Temple and Lehmann bounds for a regularized Yukawa well in two dimensions, |m| = 1

In the continuum in two dimensions, H = −∇² + V(r) (ħ = 1, mass ½), with V(r) = −20(e^(−r) − e^(−3r))/r. Bound the lowest level E with |m| = 1, using N-term polynomials in r times r^(3/2) e^(−2.5r) or in r² times r^(3/2) e^(−1.5r²) as reduced radial functions. Errors are relative to the binding energy.

Bounds are rounded outwards (lower ones down, upper ones up), and Temple's parameter ρ is rounded down. Errors and the gap come from the printed numbers.

Temple's bound, E ≥ ⟨H⟩ − σ²/(ρ − ⟨H⟩) with σ² = ⟨H²⟩ − ⟨H⟩², follows from (H − E)(H − ρ) ≥ 0. It needs a ρ above ⟨H⟩ and no higher than the rest of this sector's spectrum. Interval arithmetic shows V + 0.75/r² ≥ −0.257 + 0.396396/sinh²(1.1r) − 19.154421 sech²(1.1r). That Pöschl–Teller potential, a constant plus α²s(s − 1)/sinh²(αr) − α²b(b + 1) sech²(αr) with α = 1.1, s = 1.26 and b = 3.51, adds −α²(b − s − 2n)² to that constant for n nodes. It therefore has its second level at −0.257 − (1.1·0.25)² ≈ −0.333, so take ρ = −0.4. For reference, node counting gives −5.0783485 < E < −5.0783484. The tables give the N-term Ritz upper bound, that state's variance and Temple bound, and Lehmann's lower bound. Brackets give errors from the middle of the node count's interval.

For u = r^(3/2) e^(−2.5r), Hu/u = 7.5/r − 6.25 − 20e^(−r)/r + 20e^(−3r)/r. ⟨1/r⟩ = 5/3 ≈ 1.666667, ⟨e^(−r)/r⟩ = 625/648 ≈ 0.9645062 and ⟨e^(−3r)/r⟩ = 625/1536 ≈ 0.4069010, so ⟨H⟩ ≈ −4.90210. The square is 56.25/r² − 93.75/r + 39.0625 − 300e^(−r)/r² + 250e^(−r)/r + 400e^(−2r)/r² + 300e^(−3r)/r² − 250e^(−3r)/r − 800e^(−4r)/r² + 400e^(−6r)/r², so ⟨H²⟩ ≈ 234.375 − 156.250 + 39.063 − 868.056 + 241.127 + 850.340 + 488.281 − 101.725 − 1028.807 + 344.353 ≈ 42.70 and σ² ≈ 18.67. Temple subtracts 18.67/4.502 ≈ 4.147.
With u normalized and ru added, the matrices of 1, H and H² are S ≈ [[1, 0.8], [0.8, 0.8]], H ≈ [[−4.9021, −4.0933], [−4.0933, −2.90416]] and G ≈ [[42.7006, 12.2693], [12.2693, 20.8728]]. From the unrounded entries, Ritz's equation is λ² + 1.72849λ − 15.7415 ≈ 0. Lehmann's bound, the best Temple bound in the span, is the root below ρ of det(G − ρH − λ(H − ρS)), here λ² − 43.7017λ − 265.007 ≈ 0.
N | Ritz | its σ² | its Temple bound | Lehmann
1 | −4.90 (3.5%) | 18.67 | −9.05 (78%) | −9.05 (78%)
2 | −4.92 (3.1%) | 13.04 | −7.81 (54%) | −5.40 (6.3%)
3 | −5.033 (0.89%) | 3.39 | −5.77 (14%) | −5.22 (2.8%)
4 | −5.0719 (0.13%) | 0.338 | −5.145 (1.3%) | −5.091 (0.25%)
6 | −5.07820 (0.0029%) | 0.0697 | −5.094 (0.31%) | −5.0833 (0.098%)
8 | −5.078275 (0.0014%) | 0.0273 | −5.0842 (0.12%) | −5.0794 (0.021%)
At N = 8 (60 ms), the Ritz state's innermost 1% of probability carries 87% of σ², and its outermost 1% carries 1%. The node count's ρ = −0.12 would take Lehmann's bound to −5.07918 (0.016%).

For u = r^(3/2) e^(−1.5r²), Hu/u = 12 − 9r² − 20e^(−r)/r + 20e^(−3r)/r. ⟨r²⟩ = 2/3 ≈ 0.6666667, ⟨e^(−r)/r⟩ ≈ 0.8296042 and ⟨e^(−3r)/r⟩ ≈ 0.2927198, so ⟨H⟩ ≈ −4.73769. The square is 144 − 216r² + 81r⁴ − 480e^(−r)/r + 360r e^(−r) + 400e^(−2r)/r² + 480e^(−3r)/r − 360r e^(−3r) − 800e^(−4r)/r² + 400e^(−6r)/r², so ⟨H²⟩ ≈ 144.0000 − 144.0000 + 54.0000 − 398.2100 + 120.4180 + 490.1159 + 140.5055 − 28.1102 − 490.5274 + 141.4417 ≈ 29.634 and σ² ≈ 7.188. Temple subtracts 7.188/4.338 ≈ 1.657.
Adding r²u gives S ≈ [[1, 0.666667], [0.666667, 0.666667]], H ≈ [[−4.73769, −3.12821], [−3.12821, −1.24184]] and G ≈ [[29.6335, 20.0408], [20.0408, 20.8412]]. From the unrounded entries, Ritz's equation is λ² + 1.03204λ − 17.5603 ≈ 0. Lehmann's is λ² − 1.96118λ − 53.3734 ≈ 0.
N | Ritz | its σ² | its Temple bound | Lehmann
1 | −4.73 (6.9%) | 7.19 | −6.40 (26%) | −6.40 (26%)
2 | −4.738 (6.7%) | 7.17 | −6.40 (26%) | −6.40 (26%)
3 | −5.025 (1.1%) | 2.41 | −5.55 (9.3%) | −5.49 (8.1%)
4 | −5.029 (0.97%) | 2.17 | −5.50 (8.3%) | −5.45 (7.3%)
6 | −5.066 (0.24%) | 0.853 | −5.25 (3.4%) | −5.23 (3.0%)
8 | −5.0745 (0.076%) | 0.402 | −5.161 (1.6%) | −5.153 (1.5%)
At N = 8 (1.4 s), the Ritz state's innermost 1% of probability carries 44% of σ², and its outermost 1% carries 5%.

With ρ = −0.4, the tables give at best −5.0794 ≤ E ≤ −5.078275, a gap of 0.022%.